Weighted clusters for the spin-1 Heisenberg model on the pendant-spin hyperkagome lattice, J = (1, 1)

Spins 1 sit on the infinite hyperkagome lattice with one extra site hanging from every site. Its 3D cell has twelve sites (A1 to A6, B1 to B6), and A4(0,1,0) is A4 shifted by (0,1,0) cells. Each cell's 18 bonds form two symmetry classes:
class 1, J₁ = 1: A1–A2, A1–A3, A1–A4, A1–A5, A2–A4(0,1,0), A2–A5, A2–A6(0,1,0), A3–A4, A3–A5(0,0,1), A3–A6(−1,0,0), A4–A6, A5–A6(−1,0,−1) (making a connected net)
class 2, J₂ = 1: A1–B1, A2–B3, A3–B5, A4–B4, A5–B2, A6–B6 (to the pendant sites, making dimers)
H = Σ J Sᵢ·Sⱼ counts each bond once, with ħ = 1. Bound the ground-state energy per site, e.

Bounds are rounded outwards (lower ones down, upper ones up). Gaps and percentages come from the printed numbers.

Let c₁, c₂ be the means of ⟨S·S⟩ over each class. Then e = c₁ + 0.5 c₂. Adding angular momenta shows 2c₁ + c₂ ≥ −4 on a three-arm star (A1, A2, A3, B1). Multiplying by 0.5 gives e ≥ −2.0000.

Any state bounds e from above. These repeat a unit along the given cell vectors, perhaps with commuting or disjoint gates on top, so that interval arithmetic can evaluate them on the infinite lattice.
optimized unit | repeated by | e ≤
twelve unentangled spins | (1,0,0) (0,1,0) (0,0,1) | −1 + 10⁻⁶
twelve spins with 18 commuting gates exp(−iθSᶻSᶻ), one a bond, in local axes | (1,0,0) (0,1,0) (0,0,1) | −1.2332
one 10-site, one 8-site and one 6-site cluster | (1,1,2) (1,0,0) (0,1,0) | −1.2477
one 10-site, one 8-site and one 6-site cluster joined by four 3-site gates | (1,1,2) (1,0,0) (0,1,0) | −1.2982

For Anderson's cluster bound, spread one cell's total couplings, 12 for c₁ and 6 for c₂, over the matching terms in a cluster, to make an operator W. Averaged over its symmetry copies, ⟨W⟩ = 12e in the ground state, so e ≥ λ/12 for its lowest eigenvalue λ. The weights can be tuned, and other terms added with weights that cancel over equivalent places, since neither changes that average. These are six of 30 clusters tried with tuned weights, each the best trade-off of bound and simplicity in its size range, except V, picked as a weaker contrast:
I, a class-1 triangle with one of its nine neighbours: A1, A2, A5, B3
II, a class-1 triangle with two of its nine neighbours: A1, A2, A5, B1, B2
III, A1 with its five neighbours and one further site: A1, A2, A5, A3, A4, B1, B2
IV, A1 with its five neighbours and two further sites: A1, A2, A5, A3, A4, B1, B2, B4
V, a class-1 bond with four of its seven neighbours and two further sites: A1, A2, A3, A6(0,1,0), A4, A4(0,1,0), B4, B4(0,1,0)
VI, a class-1 bond with its seven neighbours and one further site: A1, A2, A5, B2, A3, A6(0,1,0), A4, A4(0,1,0), B1, B3

The table has certified lower bounds on e, with the number of free weights in brackets. The gap is from a row's best bound to the best trial state's energy, relative to that energy's magnitude, 1.2982.
cluster | sites | bonds by class | equal weights | tuned weights | added pair terms | added four-site terms | gap | seconds
I | 4 | 3+1 | −1.6667 | −1.5528 (1) | −1.5182 (2) | none free | 17% | 0.1
II | 5 | 3+2 | −1.5399 | −1.5181 (1) | −1.5142 (4) | −1.5142 (5) | 17% | 0.1
III | 7 | 6+2 | −1.5365 | −1.4372 (6) | −1.4166 (26) | −1.4043 (62) | 8.2% | 2
IV | 8 | 6+3 | −1.4888 | −1.4283 (3) | −1.4135 (14) | −1.4022 (30) | 8.0% | 2
V | 8 | 7+2 | −1.7080 | −1.5528 (3) | −1.5182 (8) | −1.5182 (9) | 17% | 1
VI | 10 | 9+3 | −1.5452 | −1.4146 (5) | −1.4016 (28) | not run | 8.0% | 32
On VI, tuned weights close 53% of the gap from −1.5452 and added pair terms 5.3%. The 7 sites of III beat the 8 of V by 0.1139.

Number the sites of VI from 1 to 10. Each row's terms share its weight evenly.
for | terms | equal weight | mean in a ground state of that W | tuned weight
c₁ | 1–2 | 4/3 | −0.489 | 2.66
c₁ | 1–3, 2–3 | 8/3 | −0.489 | 4.4
c₁ | 1–5, 2–6 | 8/3 | 0.000 | 2.06
c₁ | 1–7, 2–8 | 8/3 | 0.000 | 2.06
c₁ | 5–7, 6–8 | 8/3 | −2.000 | 0.82
c₂ | 1–9, 2–10 | 4 | −1.875 | 5.51
c₂ | 3–4 | 2 | −1.875 | 0.49
Equal weights let c₁ be −2.000 on 5–7 but 0.000 on the equivalent 1–7. Tuning gives these two terms the weights 0.41 and 1.0, and both means become −0.610 in a mixture of the tuned W's lowest states. For total Sᶻ = 0, 1, 2, 3, 4, W's lowest levels are −16.9753, −16.9753, −16.9712, −16.8704, −16.6084, and no other sector goes below the least of them. With these rounded weights, interval Cholesky factorization proves W ≥ −16.9753, so e ≥ −1.4147. The table's −1.4146 comes from a separate certificate, with the weights tuned to seven decimals.

That optimum still tells apart operators that the lattice makes equivalent. Added terms equalize the set below, the best of up to four tried, using four of the 23 further free weights.
added terms | mean beforehand | weight
(S·S)² on 1–2 | 1.652 | 0.15
(S·S)² on 1–3, 2–3 | 1.610 | −0.18
(S·S)² on 1–5, 2–6 | 1.604 | 0.11
(S·S)² on 1–7, 2–8 | 1.604 | 0.12
(S·S)² on 5–7, 6–8 | 1.000 | −0.2
The seven earlier weights are now 2.57, 3.82, 2.35, 2.35, 0.91, 5.58, 0.42. With this rounding, W ≥ −16.8756, so e ≥ −1.4063, a gain of 0.0084. The table's −1.4016 comes from a separate certificate, with all 28 free weights tuned to seven decimals.

The best lower bound is the table's entry for VI with added pair terms, whose certificate isn't printed. So −1.4016 ≤ e ≤ −1.2982, which is 0.2982 to 0.4016 below the unentangled state's −1. Diagonalizing 12 sites with periods (1,0,0) (0,1,0) (0,0,1) gives an uncertified −1.3530.
uncertified mean | optimum of cluster VI | best trial state | difference × coefficient in e
c₁ | −0.5819 | −0.5095 | 0.0724
c₂ | −1.6394 | −1.5775 | 0.0310
The last column adds up to 0.1034, which is cluster VI's gap.

Retuning cluster IV, without added terms, at other values of J₂ gives these bounds, beside its uncertified means:
J₂ | e ≥ | c₁ | c₂
0.25 | −0.9028 | −0.77 | −1.03
0.5 | −1.0519 | −0.72 | −1.34
0.75 | −1.2314 | −0.66 | −1.52
1.25 | −1.6363 | −0.57 | −1.70
1.5 | −1.8520 | −0.54 | −1.75
2 | −2.2984 | −0.48 | −1.82
Used as a trial state at another J₂, the original ground state has energy e + (0.5 c₂)(J₂ − 1), which can't be below that row's bound. Since e ≤ −1.2982, J₂ = 0.25 gives c₂ ≤ (−0.9028 + 1.2982)/(−0.375) ≤ −1.054.